Bounds on the charge dispersion of a superconducting island with Josephson energy 30 cos φ + cos 2φ − 25 cos 6φ

A superconducting island has H = 4(n − g)² + V in units of its charging energy e²/2C, with V = 30 cos φ + cos 2φ − 25 cos 6φ. The phase φ has period 2π, and n = −i d/dφ counts Cooper pairs, with no cut-off. The offset charge is g. Bound the charge dispersion, Δ, which is the ground energy at g = ½ minus that at g = 0.

Bounds, including derived ones, are rounded outwards (lower ones down, upper ones up). The relative width of Δ's interval comes from the printed numbers.

Gauging g away makes ψ periodic at g = 0 and antiperiodic at g = ½. Let E₀ be the lowest periodic level, and E₊ and E₋ the lowest even and odd antiperiodic ones, so that Δ = min(E₊, E₋) − E₀. In z = cos φ, V = −800z⁶ + 1200z⁴ − 448z² + 30z + 24. Each of these states has the sign of a known function G, so μₜ = ∫zᵗ Gψ dφ are moments of a positive measure (Handy and Bessis). Write (H − E)Gh = GR, with primes for d/dz. Then ∫GRψ = 0 for h = zᵗ is their recursion, and their Hankel minors are nonnegative.
For E₀, with G = 1 and μ₀ = 1:
  R = (4z² − 4)h″ + 4zh′ + (−800z⁶ + 1200z⁴ − 448z² + 30z + 24 − E)h
  −800μₜ₊₆ + 1200μₜ₊₄ − 448μₜ₊₂ + 30μₜ₊₁ + [4(t² + 6) − E]μₜ − 4t(t − 1)μₜ₋₂ = 0
  μ₆ = (24 − E + 30μ₁ − 448μ₂ + 1200μ₄)/800
  μ₇ = (28μ₁ − Eμ₁ + 30μ₂ − 448μ₃ + 1200μ₅)/800
  μ₈ = (56 − 3E + 90μ₁ − 1264μ₂ − 2Eμ₂ + 60μ₃ + 2704μ₄)/1600
  μ₄μ₆ − μ₅² = (24μ₄ − Eμ₄ + 30μ₁μ₄ − 448μ₂μ₄ + 1200μ₄² − 800μ₅²)/800 ≥ 0
For E₊, with G = cos(φ/2) and μ₀ = 1:
  R = (4z² − 4)h″ + (8z − 4)h′ + (−800z⁶ + 1200z⁴ − 448z² + 30z + 25 − E)h
  −800μₜ₊₆ + 1200μₜ₊₄ − 448μₜ₊₂ + 30μₜ₊₁ + [(4t² + 4t + 25) − E]μₜ − 4tμₜ₋₁ − 4t(t − 1)μₜ₋₂ = 0
  μ₆ = (25 − E + 30μ₁ − 448μ₂ + 1200μ₄)/800
  μ₇ = (−4 + 33μ₁ − Eμ₁ + 30μ₂ − 448μ₃ + 1200μ₅)/800
  μ₈ = (59 − 3E + 74μ₁ − 1246μ₂ − 2Eμ₂ + 60μ₃ + 2704μ₄)/1600
  μ₄μ₆ − μ₅² = (25μ₄ − Eμ₄ + 30μ₁μ₄ − 448μ₂μ₄ + 1200μ₄² − 800μ₅²)/800 ≥ 0
For E₋, with G = sin(φ/2) and μ₀ = 1:
  R = (4z² − 4)h″ + (8z + 4)h′ + (−800z⁶ + 1200z⁴ − 448z² + 30z + 25 − E)h
  −800μₜ₊₆ + 1200μₜ₊₄ − 448μₜ₊₂ + 30μₜ₊₁ + [(4t² + 4t + 25) − E]μₜ + 4tμₜ₋₁ − 4t(t − 1)μₜ₋₂ = 0
  μ₆ = (25 − E + 30μ₁ − 448μ₂ + 1200μ₄)/800
  μ₇ = (4 + 33μ₁ − Eμ₁ + 30μ₂ − 448μ₃ + 1200μ₅)/800
  μ₈ = (59 − 3E + 106μ₁ − 1246μ₂ − 2Eμ₂ + 60μ₃ + 2704μ₄)/1600
  μ₄μ₆ − μ₅² = (25μ₄ − Eμ₄ + 30μ₁μ₄ − 448μ₂μ₄ + 1200μ₄² − 800μ₅²)/800 ≥ 0

An h with R > 0 contradicts this, and so excludes E. For G = 1 and E = −20,
  h = −z⁸ + 20z⁷ − 25z⁵ + 2z⁴ + 8z³ − 2z² + 3z − 0.2
  h′ = −8z⁷ + 140z⁶ − 125z⁴ + 8z³ + 24z² − 4z + 3
  h″ = −56z⁶ + 840z⁵ − 500z³ + 24z² + 48z − 4
  R = 800z¹⁴ − 16000z¹³ − 1200z¹² + 44000z¹¹ − 1152z¹⁰ − 45390z⁹ + 4300z⁸ + 23200z⁷ − 3662z⁶ − 6884z⁵ + 1112z⁴ + 1236z³ − 36.4z² − 54z + 7.2
R is positive for −1 < z < 1, with minimum 0.53 at z ≈ −0.584. Here h changes sign at z ≈ 0.0690. Kept only where h < 0, so that hR < 0, the test function is a trial state of energy below E, so E₀ < −20.
For G = sin(φ/2) and E = −40,
  h = z⁴ + 2z³ + 1.4z² + 0.5z + 0.17
  h′ = 4z³ + 6z² + 2.8z + 0.5
  h″ = 12z² + 12z + 2.8
  R = −800z¹⁰ − 1600z⁹ + 80z⁸ + 2000z⁷ + 1096z⁶ − 266z⁵ − 218.2z⁴ + 60z³ + 39.44z² + 4.8z + 1.85
R is positive for −1 < z < 1. As h > 0 too, the local energy E + R/h exceeds E, and E₋ > −40 (Barta).
The table has the best bounds found as more moments are used, each with an exactly checked h. Diagonalization guides the search for E.

moments up to | E₀ | E₊ | E₋ | Δ | seconds
z⁶ | [−54.2, 52.2] | [−53.3, 53.0] | [−53.1, 52.7] | ≤ 107 | 0.1
z⁸ | [−47.6, 3.5] | [−33.6, 24.5] | [−47.4, 3.5] | ≤ 51.1 | 0.1
z¹⁰ | [−39.7, 2.9] | [−32.6, 10.1] | [−34.3, 0.9] | ≤ 40.6 | 0.2
z¹² | [−29.9, −4.8] | [−16.9, 6.0] | [−29.1, −11.3] | ≤ 18.6 | 0.2
z¹⁶ | [−26.1, −22.9] | [−11.1, −9.2] | [−25.7, −23.2] | ≤ 2.9 | 0.2
z²⁰ | [−24.60, −24.43] | [−10.13, −10.00] | [−24.58, −24.44] | ≤ 0.16 | 0.4
z²⁴ | [−24.520, −24.508] | [−10.076, −10.058] | [−24.5170, −24.5106] | ≤ 0.0094 | 0.5
z²⁸ | [−24.51424, −24.51363] | [−10.06698, −10.06670] | [−24.51411, −24.51370] | ≤ 0.00054 | 0.8
z³² | [−24.513943, −24.513931] | [−10.0668352, −10.0668279] | [−24.5139131, −24.5139051] | [0.0000179, 0.0000379] | 1
z⁴⁰ | [−24.513937092, −24.513937080] | [−10.0668317491, −10.0668317446] | [−24.5139091227, −24.5139091157] | [0.0000279573, 0.0000279763] | 3

The last interval for Δ has a width of 6.8×10⁻⁴ times its midpoint. At g = ½ the ground state is odd about φ = 0 in this gauge, and the first excitation energy lies in [14.4470773666, 14.4470773781].

The same method gives Δ as the capacitance is scaled, with V and the unit of energy kept. The factors 2 and 3 were not tried, as diagonalization gives too small a Δ there.

factor | Δ
0.5 | [0.0038368, 0.0038381]
1 | [0.0000279573, 0.0000279763]